Choosing moments to bound the energy of a seven-site cluster with seven bonds in the attractive Hubbard model

The seven sites have one orbital each, and the seven bonds are 1–2–3, 5–6, 1–5, 2–4, 2–5 and 5–7. The Hamiltonian is H = −t Σ hᵢⱼ + U Σ nᵢ↑nᵢ↓, where hᵢⱼ = Σσ (c†ᵢσ cⱼσ + h.c.) hops along a bond. Here t = −1 and U = −4, so energies are in units of |t|.

E₀ is the lowest energy of this finite lattice model with nine electrons. Which of 10 families of constraints raise a lower bound on it most?

Bounds are rounded outwards (lower ones down, upper ones up). Unless stated otherwise, gaps and percentages come from the printed numbers.

The one-electron levels are −2, −1.562, 0 (three times), 1 and 2.562, so nine free electrons leave an open shell, with five in the three orbitals at 0, at a total of −7.12. With the interaction, the best determinant found gives E₀ ≤ −19.9494, and a Lanczos vector of spin 1/2 over 735 determinants gives E₀ ≤ −20.5044. Their difference, 0.5550, serves as the correlation energy.

A ground state chosen with total Sᶻ = ½ makes the matrix ⟨A†B⟩ positive semidefinite for A, B in any list of operators, and has ⟨A†(Σnᵢ − 9)⟩ = ⟨A†(Sᶻ − ½)⟩ = 0, so the least ⟨H⟩ under these conditions is a lower bound. The first list has 1, cᵢσ, nᵢ, nᵢ↑nᵢ↓, cᵢ↑cᵢ↓, the spins Sᵢ and their adjoints. Averaging over the eight permutations of the sites that preserve H leaves 91 unknown moments, and the bound is −23.1232, which up to rounding is the free value plus U for four pairs. No state has the optimal moments found. They make site 2 empty, single and double with probabilities p₀ = 0.4772, p₁ = 0.0002 and p₂ = 0.5226, for which Cauchy–Schwarz limits √(⟨h₁₂⟩² + ⟨h₂₃⟩² + ⟨h₂₄⟩² + ⟨h₂₅⟩²) to √(8p₁)(√p₀ + √p₂) = 0.06, yet they have √(0.970² + 1.152² + 1.152² + 0.576²) = 1.98.

At site 2 the equations of motion are
  [c₂↑, H] = c₁↑ + c₃↑ + c₄↑ + c₅↑ − 4n₂↓c₂↑,
  [n₂↓c₂↑, H] = −4n₂↓c₂↑ + (n₂↓c₁↑ − S⁻₂c₁↓ + c†₁↓c₂↑c₂↓) + (n₂↓c₃↑ − S⁻₂c₃↓ + c†₃↓c₂↑c₂↓) + (n₂↓c₄↑ − S⁻₂c₄↓ + c†₄↓c₂↑c₂↓) + (n₂↓c₅↑ − S⁻₂c₅↓ + c†₅↓c₂↑c₂↓).
They suggest some of these 10 candidates, each taken together with adjoints, spin-rotated images and i ↔ j:
- Hubbard operators: nᵢ↓cᵢ↑ on the 7 sites
- bond hops: c†ᵢσ cⱼσ′ on the 7 bonds
- bond pairs: cᵢσ cⱼσ′ on the 7 bonds
- spin-dressed electrons: Sᶻᵢcⱼ↑ + S⁻ᵢcⱼ↓ on the 7 bonds
- pair-dressed holes: c†ⱼ↓cᵢ↑cᵢ↓ on the 7 bonds
- spin twists: Sᵢ×Sⱼ on the 7 bonds
- distant charge dressings: nᵢcₖ↑ on the 10 pairs i, k two bonds apart
- distant pairs: cᵢσ cₖσ′ on the 10 pairs i, k two bonds apart
- three-site density matrices: ρ ⪰ 0 on the 11 connected triples
- stationarity conditions: ⟨[H, A†B]⟩ = 0, true of any eigenstate, for A and B of the form cᵢ↑ or nᵢ↓cᵢ↑

Each round tries every candidate left. The table gives the share of the remaining gap that it closes, and the best is kept. A row ends when its family is kept. We stop after six rounds. Figures for sets whose bounds aren't printed use unrounded values.

candidate | round 1 | round 2 | round 3 | round 4 | round 5 | round 6
Hubbard operators | 75%
bond hops | 68% | 16% | 20% | 15% | 14% | 14%
bond pairs | 0% | 0% | 3% | 2% | 4% | 1%
spin-dressed electrons | 44% | 12% | 12% | 14% | 17%
pair-dressed holes | 0% | 30% | 33%
spin twists | 0% | 0% | 0.2% | 0.2% | 0.2% | <0.1%
distant charge dressings | 0% | 16% | 7% | 17%
distant pairs | 0% | 0% | 0% | 0% | 0% | 0%
three-site density matrices | 72% | 52%
stationarity conditions | 0% | 6% | 19% | 8% | 9% | 10%

round | added | moments | largest block | seconds for the kept set | E₀ ≥ | gap/correlation energy
1 | Hubbard operators | 127 | 8 | 0.07 | −21.1516 | 117%
2 | three-site density matrices | 649 | 9 | 0.5 | −20.8127 | 56%
3 | pair-dressed holes | 679 | 11 | 0.8 | −20.7101 | 37%
4 | distant charge dressings | 851 | 16 | 1.0 | −20.6748 | 31%
5 | spin-dressed electrons | 969 | 21 | 1.6 | −20.6450 | 25%
6 | bond hops | 1000 | 21 | 1.4 | −20.6252 | 22%

The pair-dressed holes work together with the Hubbard operators: they raise the bound by under 0.001 in round 1, but by 0.195 in round 2. Once the Hubbard operators are in, the gain from three-site density matrices falls from 1.892 to 0.3389. Leaving one family out of the final set multiplies its gap by 1.74 (Hubbard operators), 2.0 (three-site density matrices), 1.77 (pair-dressed holes), 1.23 (distant charge dressings), 1.22 (spin-dressed electrons) and 1.16 (bond hops).

Here are some uncertified moments of the optima found, beside the symmetry-averaged trial state's. Spin correlations are left out where the energy needn't fix them yet.

moment | round 1 | round 2 | round 6 | trial state
⟨n₁⟩ | 1.159 | 1.494 | 1.502 | 1.414
⟨n₂⟩ | 1.080 | 1.032 | 1.028 | 1.037
⟨n₃⟩ | 1.420 | 1.361 | 1.360 | 1.378
⟨n₁↑n₁↓⟩ | 0.492 | 0.624 | 0.624 | 0.547
⟨n₂↑n₂↓⟩ | 0.360 | 0.337 | 0.334 | 0.335
⟨n₃↑n₃↓⟩ | 0.643 | 0.595 | 0.594 | 0.610
⟨h₁₂⟩ | −0.882 | −0.880 | −0.880 | −0.921
⟨h₂₃⟩ | −0.908 | −0.905 | −0.871 | −0.840
⟨h₂₅⟩ | −0.628 | −0.717 | −0.707 | −0.674
⟨S₁·S₂⟩ | – | −0.042 | −0.041 | −0.043
⟨S₂·S₃⟩ | – | −0.046 | −0.043 | −0.041
⟨S₂·S₅⟩ | – | −0.028 | −0.026 | −0.026

With the multipliers checked in interval arithmetic, the families kept give −20.6252 ≤ E₀ ≤ −20.5044. For other values of U, here is the bracket with the first list and Hubbard operators, and the share of it that one more family closes.

U | −8 | −2 | 1 | 2 | 4 | 8 | 16
E₀ ≤ | −35.634 | −13.422 | −4.375 | −1.840 | 2.835 | 11.443 | 27.845
E₀ ≥ | −36.626 | −13.751 | −4.451 | −2.048 | 2.446 | 10.769 | 26.969
bond hops | 24% | 5% | 0% | 8% | 14% | 24% | 20%
bond pairs | 0% | 0% | 0% | 0% | 0% | 0.4% | 0.3%
spin-dressed electrons | 22% | 9% | 30% | 39% | 49% | 67% | 75%
pair-dressed holes | 40% | 23% | 20% | 20% | 21% | 27% | 12%
spin twists | 0% | 0% | 0% | 0% | 0% | 0% | 0%
distant charge dressings | 14% | 15% | 8% | 9% | 8% | 8% | 4%
distant pairs | 0% | 0% | 0% | 0% | 0% | 0.3% | 0.1%
three-site density matrices | 70% | 35% | 21% | 35% | 39% | 55% | 64%
stationarity conditions | 11% | 2% | 1% | 4% | 12% | 30% | 28%